Where the heavier nuclei go in HeH₅⁶⁺ as a piece of the simple cubic lattice

Sites 1–6 are fixed at (0,0,0), (0,1,0), (0,2,0), (0,2,1), (1,2,1) and (2,2,1), in units of 1.1. Arrangement I has He on 1; II has He on 2; III has He on 3. The other sites hold protons. An electron in ℝ³ has H = −½Δ − Σ Zᵢ/rᵢ in atomic units, Zᵢ being the 6 charges and rᵢ its distances to them. How do I, II and III rank by the ground energy E, and by E + U with the nuclear repulsion U?

Bounds are rounded outwards (lower ones down, upper ones up). Differences and the percentage come from the printed bounds.

First, each one's point group, its repulsion, and the upper bound from an atomic orbital exp(−Zᵢrᵢ) on the best site:
I (C₁): U = 6/1.1 + 2/√2.42 + 1/√3.63 + 3/2.2 + 3/√6.05 + 3/√7.26 + 2/3.3 is in [11.567832, 11.567833]. Site 1 feels the potential 1/1.1 + 1/2.2 + 1/2.46 + 1/2.69 + 1/3.3 ≈ 2.44, and gives E ≤ −4.40.
II (C₁): U = 7/1.1 + 3/√2.42 + 2/√3.63 + 2/2.2 + 2/√6.05 + 3/√7.26 + 1/3.3 is in [12.480478, 12.480479]. Site 2 feels the potential 2/1.1 + 1/1.56 + 1/1.91 + 1/2.69 ≈ 3.35, and gives E ≤ −5.27.
III (C₁): U = 7/1.1 + 3/√2.42 + 1/√3.63 + 3/2.2 + 3/√6.05 + 2/√7.26 + 1/3.3 is in [12.445583, 12.445584]. Site 3 feels the potential 2/1.1 + 1/1.56 + 1/2.2 + 1/2.46 ≈ 3.32, and gives E ≤ −5.24.

By Lieb's monotonicity theorem, E can't fall if none of the 15 distances shrinks. No matching of equal nuclei does that for any two of I, II and III.

Write E = −k²/2. Relative to −½Δ + k²/2, each k/rᵢ has the eigenvalue 1/n on the nth shell of Sturmians (hydrogen orbitals with exponent k) about its site. Raising these to 1/(N+1) past shell N can only strengthen the attraction, and dropping them only weaken it, so finite matrices enclose E (Birman–Schwinger). The table has these enclosures, and how many of the 3 pairs they order.
N | I | II | III | by E | by E+U | time
2 | [−6.83, −3.22] | [−6.94, −3.71] | [−6.96, −3.80] | 0 | 0 | 40 ms
4 | [−5.12, −4.39] | [−5.67, −4.98] | [−5.71, −5.01] | 0 | 0 | 90 ms
6 | [−4.88, −4.69] | [−5.51, −5.31] | [−5.56, −5.38] | 2 | 2 | 0.4 s
8 | [−4.829, −4.752] | [−5.467, −5.388] | [−5.520, −5.448] | 2 | 3 | 2.1 s

N = 8 leaves open II/III in E. The ground state is invariant under its point group, and the same shells give a floor ρ under the second invariant level. So an invariant Gaussian trial function with variance σ² has Temple's E ≥ ⟨H⟩ − σ²/(ρ − ⟨H⟩).
II: 678 functions (15 s) give E ≤ ⟨H⟩ ≤ −5.4379478 and σ² ≤ 0.000120; with ρ = −4.24, E(II) ≥ −5.4379478 − 0.000120/1.1979478 ≥ −5.43805.
III: 678 functions (15 s) give E ≤ ⟨H⟩ ≤ −5.4930588 and σ² ≤ 0.000119; with ρ = −3.99, E(III) ≥ −5.4930588 − 0.000119/1.5030588 ≥ −5.493138.

With the best bounds above, the differences in E are II − III in [0.05500, 0.05520] and I − II in [0.608, 0.687]. So III < II < I. The widest enclosure is 12% of the least difference between III and I, 0.6640588. Despite a smaller U, III binds the electron better than II. The single orbitals wrongly put II below III. The differences in E + U are III − I in [0.136, 0.214] and II − III in [0.08990, 0.09009]. So I < III < II.